Smearing bounds for an electron gas

Point charges Z fill space on a rigid background of charge density −3/(4πr_s³), with Coulomb forces, in Hartree units. We bound the ground-state energy per particle, ε, at r_s = 0.6, 3, 40 and 150.

Species | Fixed share | Z | Mass | Statistics
A | 1 | 1 | 1 | Fermi, eight flavours

Bounds are rounded outwards (lower ones down, upper ones up) unless marked "about". Gaps come from the printed numbers.

Following Lieb and Narnhofer, smear each charge over a radius R, with a share Q(y) of it within yR. By Newton's theorem that lowers the repulsion, and with the self-energies Z²α/R added the electrostatic energy is positive. Here α = (1 + ∫₀¹Q²/y² dy)/2. The background costs ZβR²/(2r_s³) more, with β = ∫₀¹y² dQ. The best R = r_s∛(Zα/β) bounds the potential energy by −cZ^(5/3)/r_s, where c = (3/2)∛(α²β).

(a) The density ∝ y²(1 + y²)(1 − y) has Q = (168/43)y⁵ − (140/43)y⁶ + (120/43)y⁷ − (105/43)y⁸, so Q²/y² = (28224/1849)y⁸ − (47040/1849)y⁹ + (59920/1849)y¹⁰ − (68880/1849)y¹¹ + (43800/1849)y¹² − (25200/1849)y¹³ + (11025/1849)y¹⁴. Then 2α = 1 + 3136/1849 − 4704/1849 + 59920/20339 − 5740/1849 + 43800/24037 − 1800/1849 + 735/1849 = 327828/264407, and β = 120/43 − 105/43 + 280/129 − 84/43 = 73/129. So ∛(α/β) = 1.031 and c ≤ 0.9021.

(b) The density ∝ y²(1 + 3y²)(1 − y³) has Q = (56/57)y⁵ + (40/19)y⁷ − (35/57)y⁸ − (28/19)y¹⁰, so Q²/y² = (3136/3249)y⁸ + (4480/1083)y¹⁰ − (3920/3249)y¹¹ + (1600/361)y¹² − (5936/1083)y¹³ + (1225/3249)y¹⁴ − (2240/361)y¹⁵ + (1960/1083)y¹⁶ + (784/361)y¹⁸. Then 2α = 1 + 3136/29241 + 4480/11913 − 980/9747 + 1600/4693 − 424/1083 + 245/9747 − 140/361 + 1960/18411 + 784/6859 = 1607601280/1350612549, and β = 40/57 + 280/171 − 28/57 − 70/57 = 106/171. So ∛(α/β) = 0.9865 and c ≤ 0.9050.

(c) The density ∝ (1 + y²)(1 − y²)/y² has Q = (5/4)y − (1/4)y⁵, so Q²/y² = 25/16 − (5/8)y⁴ + (1/16)y⁸. Then 2α = 1 + 25/16 − 1/8 + 1/144 = 22/9, and β = 5/12 − 5/28 = 5/21. So ∛(α/β) = 1.725 and c ≤ 1.0628.

The uniform ball has α = β = 3/5 and c = 9/10, the best of these. Ideal Fermi seas bound the kinetic energy by about 0.43850/r_s². From above, fermions take the best of a Fermi sea, a polarized one and a polarized determinant of Gaussians on a bcc lattice.

r_s | 0.6 | 3 | 40 | 150
ε ≥, (a) | −0.286 | −0.2520 | −0.02228 | −0.005995
ε ≥, (b) | −0.291 | −0.2530 | −0.02236 | −0.006014
ε ≥, (c) | −0.554 | −0.3056 | −0.02630 | −0.007066
ε ≥, uniform balls | −0.282 | −0.2513 | −0.02223 | −0.005981
ε ≤ | 0.738 (sea) | −0.0474 (sea) | −0.01646 (crystal) | −0.005154 (crystal)
best gap/(0.9/r_s) | 68% | 68% | 26% | 14%